An off-centre donor in a parabolic wire and a parallel magnetic field

The confinement has ω_x = 0.5 and ω_y = 0.5, and B = 2 lies along z. In effective atomic units and without spin, H = ½(p + A)² + 0.125(x − 0.5)² + 0.125y² − 1/r, with A = (−y, x, 0). Enclose E, the lowest level with odd parity under z → −z, in the 3D continuum.

Bounds, including intermediate ones, are rounded outwards (lower ones down, upper ones up). Gaps and percentages come from the printed numbers.

Expanded, H = H₀ − 1/r with H₀ = ½p² + 0.625ρ² − 0.125x + L_z + 0.03125, where ρ² = x² + y². Its normal modes have Ω⁴ − 4.5Ω² + 0.0625 = 0, or Ω = 0.1180 and 2.118, and motion along z is free. So its spectrum in the sector starts at E₀ ≈ 1.118.

By the diamagnetic inequality in the half-space z > 0, 0.175(p + A)² − 1/r ≥ −0.125/0.35. The rest of H is at least 0.7648, so E ≥ 0.4076. Giving 0.08p² to the attraction puts its level n = 2 at −0.125/0.16. Then H₀ − 0.08p² has Ω⁴ − 4.1Ω² + 0.0025 = 0, or Ω = 0.024695 and 2.0247; and a classical minimum of −0.1, so it's at least 0.9246. Together, E ≥ 0.1433. From above, the trial function r e^(−λr) with nℓ, m = 2p, 0 has ⟨H⟩ = 0.5λ² − 0.5λ + 0.03125 + 1.875/λ², and λ = 1.5 gives E ≤ 1.2396.

To prove E ≥ ε, show that H − ε has no negative eigenvalue. For a share t of the kinetic energy, write H − ε = [t(p² + λ²)/2 − 1/r] + W. The bracket is diagonal in the Sturmians, which are Coulomb functions with the common exponent λ and ⟨1/r⟩ = 1. Its entries are tλn − 1, with n = radial nodes + ℓ + 1, so only the first few are negative. If W ≥ 0, then W ≥ WP(PWP)⁻¹PW for any projector P (Aronszajn), and with P on a few Sturmians that leaves a finite matrix. For one function φ, with w = ⟨s, Wφ⟩ on each Sturmian s, the determinant changes sign, so that one negative eigenvalue is lifted, if ⟨φ, Wφ⟩ + Σw²/(tλn − 1) < 0. Sturmians left out of a table have w = 0.

Take t = 0.15, λ = 2.5 and ε = 0.45. Then H₀ − 0.075p² has Ω⁴ − 4.125Ω² + 1/256 = 0, or Ω = 0.0307764 and 2.03078; and a classical minimum of −0.075, so it's at least 0.95577. That is at least ε + tλ²/2 = 0.91875, so W ≥ 0. For the single Sturmian φ with nℓ, m = 2p, 0, which L_z annihilates,
  Wφ = [4.25/r − 3.54375 + 0.625ρ² − 0.125x]φ.
The table has each operator's element between s and φ at λ = 1. By scaling, w is their sum with the weights −3.54375/2.5 = −1.4175, 0.625/2.5³ = 0.04 and −0.125/2.5² = −0.02, plus 4.25 for s = φ.
s (nℓ, m) | overlap | ρ² | x | w | tλn − 1 | w²/(tλn − 1)
2p, 0 | 2 | 6 | 0 | 1.6550 | −0.25 | −10.956
3p, 0 | −1 | −9 | 0 | 1.0575 | 0.125 | 8.9465
3d, 1 | 0 | 0 | −3√2/2 | 0.042426 | 0.125 | 0.0144
3d, −1 | 0 | 0 | 3√2/2 | −0.042426 | 0.125 | 0.0144
4p, 0 | 0 | 9√10/5 | 0 | 0.22768 | 0.5 | 0.10368
4d, 1 | 0 | 0 | √3/2 | −0.017321 | 0.5 | 6.00e-4
4d, −1 | 0 | 0 | −√3/2 | 0.017321 | 0.5 | 6.00e-4
4f, 0 | 0 | −12√10/5 | 0 | −0.30358 | 0.5 | 0.18432
5p, 0 | 0 | −3√5/5 | 0 | −0.053666 | 0.875 | 0.00329
5f, 0 | 0 | 6√5/5 | 0 | 0.10733 | 0.875 | 0.0132
The last column and ⟨φ, Wφ⟩ = 1.6550 add up to −0.020 < 0. That lifts the bracket's only negative entry, so E ≥ 0.45.

Now P takes all Sturmians with n ≤ N. The upper bound is Rayleigh–Ritz's in the same shells, with its own λ, and both are checked in interval arithmetic.
N | functions | λ | t | lower | upper | gap/binding | seconds, given λ
2 | 1 | 2.4 | 0.16 | 0.46 | 1.24 | 2.7 | 0.01
3 | 4 | 2.5 | 0.122 | 0.60 | 1.15 | 1.9 | 0.02
4 | 10 | 2 | 0.14 | 0.67 | 0.96 | 0.99 | 0.02
6 | 35 | 2 | 0.125 | 0.751 | 0.869 | 0.40 | 0.03
8 | 84 | 2.5 | 0.083 | 0.788 | 0.844 | 0.19 | 0.04
11 | 220 | 2.5 | 0.078 | 0.809 | 0.8304 | 0.073 | 0.2
15 | 560 | 2.5 | 0.076 | 0.8211 | 0.8255 | 0.015 | 1
With E₀ ≈ 1.11803, the binding energy obeys 0.2925 ≤ E₀ − E ≤ 0.2970, and relative gaps use its lower end. The earlier lower bounds fall short of the best upper one by 143% (diamagnetic inequality), 233% (shared kinetic energy) and 128% (one-function projection).

Keeping only the lowest angular momenta, at N = 11 and the same λ, with t searched afresh:
max ℓ | its weight in ψ at N = 15 (uncertified) | lower | upper
1 | 0.6464 | 0.57 | 1.13
2 | 0.0576 | 0.63 | 1.12
3 | 0.1862 | 0.72 | 0.93
4 | 0.0277 | 0.731 | 0.914
5 | 0.0493 | 0.770 | 0.864

The best Ritz function's moments (uncertified), with the first trial's in brackets, are ⟨1/r⟩ ≈ 0.488 (0.750), ⟨x²⟩ ≈ 0.544 (0.667), ⟨y²⟩ ≈ 0.426 (0.667), ⟨z²⟩ ≈ 6.72 (2.00), ⟨x⟩ ≈ 0.335 (0) and ⟨L_z⟩ ≈ −0.112 (0).

Other levels, bounded the same way:
sector | level | lower | upper | level − E ≥ | ≤
even in z | 1 | 0.08500 | 0.08501 | −0.74050 | −0.73609

Varying a factor on the confining frequencies:
factor | E₀ | binding at least | at most
0.7 | 1.059 | 0.2915 | 0.2998
1 | 1.118 | 0.2925 | 0.2970
1.4 | 1.221 | 0.292 | 0.305